Temple's bound by hand for the lowest Pᵉ level of charges −1, −2, +4 with masses 8, 1, ∞

Particles 1, 2 and 3 have charges −1, −2, +4 and masses 8, 1, ∞, and move in continuous space. With ħ = 1,
H = p₁²/16 + p₂²/2 − 4/r₁ − 8/r₂ + 2/r₁₂,
where r₁ and r₂ are measured from particle 3.
The Pᵉ sector has L = 1 and even parity. It has no s orbitals, so its continuum starts at E∞ = −16, the 2p energy of the pair (1, 3). Enclose its lowest level E₁ with a single exponential, relative to the binding energy B = E∞ − E₁.

Bounds are rounded outwards (lower ones down, upper ones up). Gaps and the final percentages come from the printed numbers.

The next level. Removing the positive term 2/r₁₂ lowers the first levels to −24 (2p2p), −176/9 (2p3p) and −18 (2p4p). On 2p2p and 2p3p, r₁₂ has the matrix D ≈ [0.64761, −0.21584; −0.21584, 1.5727], and by Cauchy–Schwarz 1/r₁₂ is at least the operator that is D⁻¹ on them and 0 elsewhere (Bazley's projection). Adding 2D⁻¹ to their energies gives [−20.7637, 0.4442; 0.4442, −18.2229], with eigenvalues −20.839 and −18.147. 2p4p and the higher states stay put, so, rounding down, E₂ ≥ −18.15. With no level in between, (H − E₁)(H + 18.15) ≥ 0, which is Temple's E₁ ≥ ⟨H⟩ − σ²/(−18.15 − ⟨H⟩) for a state with ⟨H⟩ < −18.15 and variance σ².

An uncorrelated function. Take φ = A exp(−16r₁ − 3r₂), with wⱼ = xⱼ + iyⱼ, A = w₁z₂ − z₁w₂ and θᵢ the angle at particle i:
Hφ/φ = −20.5 − 2/r₂ + 2/r₁₂.
Here ⟨1/r₂⟩ = 1.5 and ⟨1/r₁₂⟩ ≈ 1.453444, so ⟨H⟩ ≈ −20.500000 − 3.000000 + 2.906888 = −20.593112, which rounds up to −20.5931. Also ⟨1/r₁₂²⟩ ≈ 2.758178, ⟨1/r₂²⟩ = 3 and ⟨1/(r₂r₁₂)⟩ ≈ 2.806700. The covariances of 1/r₂ and 1/r₁₂ are
[0.750000, 0.626534; 0.626534, 0.645679].
Weighted by the coefficients in Hφ/φ, the diagonal gives 3.0000 + 2.5827 and the cross terms −5.0123, so σ² ≈ 0.570. Subtracting 0.570/2.4431 gives −20.827 ≤ E₁ ≤ −20.5931.

A correlated function. Take φ = A exp(−16r₁ − 3.6r₂ + 0.45r₁₂):
Hφ/φ ≈ −22.593906 − 0.8/r₂ + 0.9875/r₁₂ + 0.9 cos θ₁ + 1.62 cos θ₂.
Here ⟨1/r₂⟩ ≈ 1.582661, ⟨1/r₁₂⟩ ≈ 1.513708, ⟨cos θ₁⟩ ≈ 0.2173385 and ⟨cos θ₂⟩ ≈ 0.9659491, so ⟨H⟩ ≈ −22.593906 − 1.266129 + 1.494787 + 0.195605 + 1.564838 = −20.604805, which rounds up to −20.6048. The covariances of 1/r₂, 1/r₁₂, cos θ₁ and cos θ₂ are
[0.846, 0.680, 0.0850, −0.0376; 0.680, 0.687, −0.00723, −0.0321; 0.0850, −0.00723, 0.191, −0.00402; −0.0376, −0.0321, −0.00402, 0.00427].
Weighted by the coefficients in Hφ/φ, the diagonal gives 0.5414 + 0.6699 + 0.1547 + 0.0112 and the cross terms −1.2266, so σ² ≈ 0.151. Subtracting 0.151/2.4548 gives −20.6664 ≤ E₁ ≤ −20.6048.

For scale, a separate calculation with 126 Hylleraas terms gives −20.611635 ≤ E₁ ≤ −20.611606, whose upper end gives B ≈ 4.61. These are several choices of exp(−αr₁ − βr₂ + γr₁₂), some tuned on a coarse grid:
choice | α, β, γ | E₁ ≤ | σ² | E₁ ≥ | gap/B
hydrogenic | 16, 4, 0 | −20.2060 | 4.22 | −22.26 | 0.45
tuned for ⟨H⟩ at γ = 0 | 16, 3, 0 | −20.5931 | 0.570 | −20.827 | 0.051
tuned for Temple at γ = 0 | 16, 3, 0 | −20.5931 | 0.570 | −20.827 | 0.051
tuned for ⟨H⟩ | 16, 3.4, 0.3 | −20.6076 | 0.1906 | −20.6852 | 0.017
tuned for Temple | 16, 3.6, 0.45 | −20.6048 | 0.151 | −20.6664 | 0.013
exact cusps | 16, 4, 8/9 | −20.5784 | 0.599 | −20.826 | 0.054

One more term, ψ = (1 + t f) A exp(−16r₁ − 3.6r₂ + 0.45r₁₂), with t chosen for the lower bound:
f | t | E₁ ≤ | σ² | E₁ ≥ | gap/B
r₁₂² | −0.057 | −20.5951 | 0.1558 | −20.6589 | 0.014
r₁r₂ cos θ₃ | 0.23 | −20.60773 | 0.0990 | −20.6481 | 0.0088
(r₁ − r₂)² | 0.034 | −20.6067 | 0.142 | −20.6646 | 0.013
r₂² | 0.061 | −20.6062 | 0.1432 | −20.6646 | 0.013
The table leaves out f = r₁₂, r₁r₂, r₁, r₂ and (r₁₂ − r₂), each of which removes under 3% of the lower bound's error. For f = r₁r₂ cos θ₃, in Lehmann's form, E₁ ≥ −18.15 + ‖(H + 18.15)ψ‖²/⟨ψ|H + 18.15|ψ⟩ ≈ −18.15 − (6.1771 − 0.36698t + 0.69281t²)/(2.4548 + 0.0068921t − 0.050806t²), which at t = 0.23 is at least −20.6481.

Measured from −20.611606, that function's upper bound is 0.084% of B higher and its lower bound 0.79% lower, against 74% without repulsion. Bazley's small matrix itself gives E₁ ≥ −20.84, which is 5.0% lower.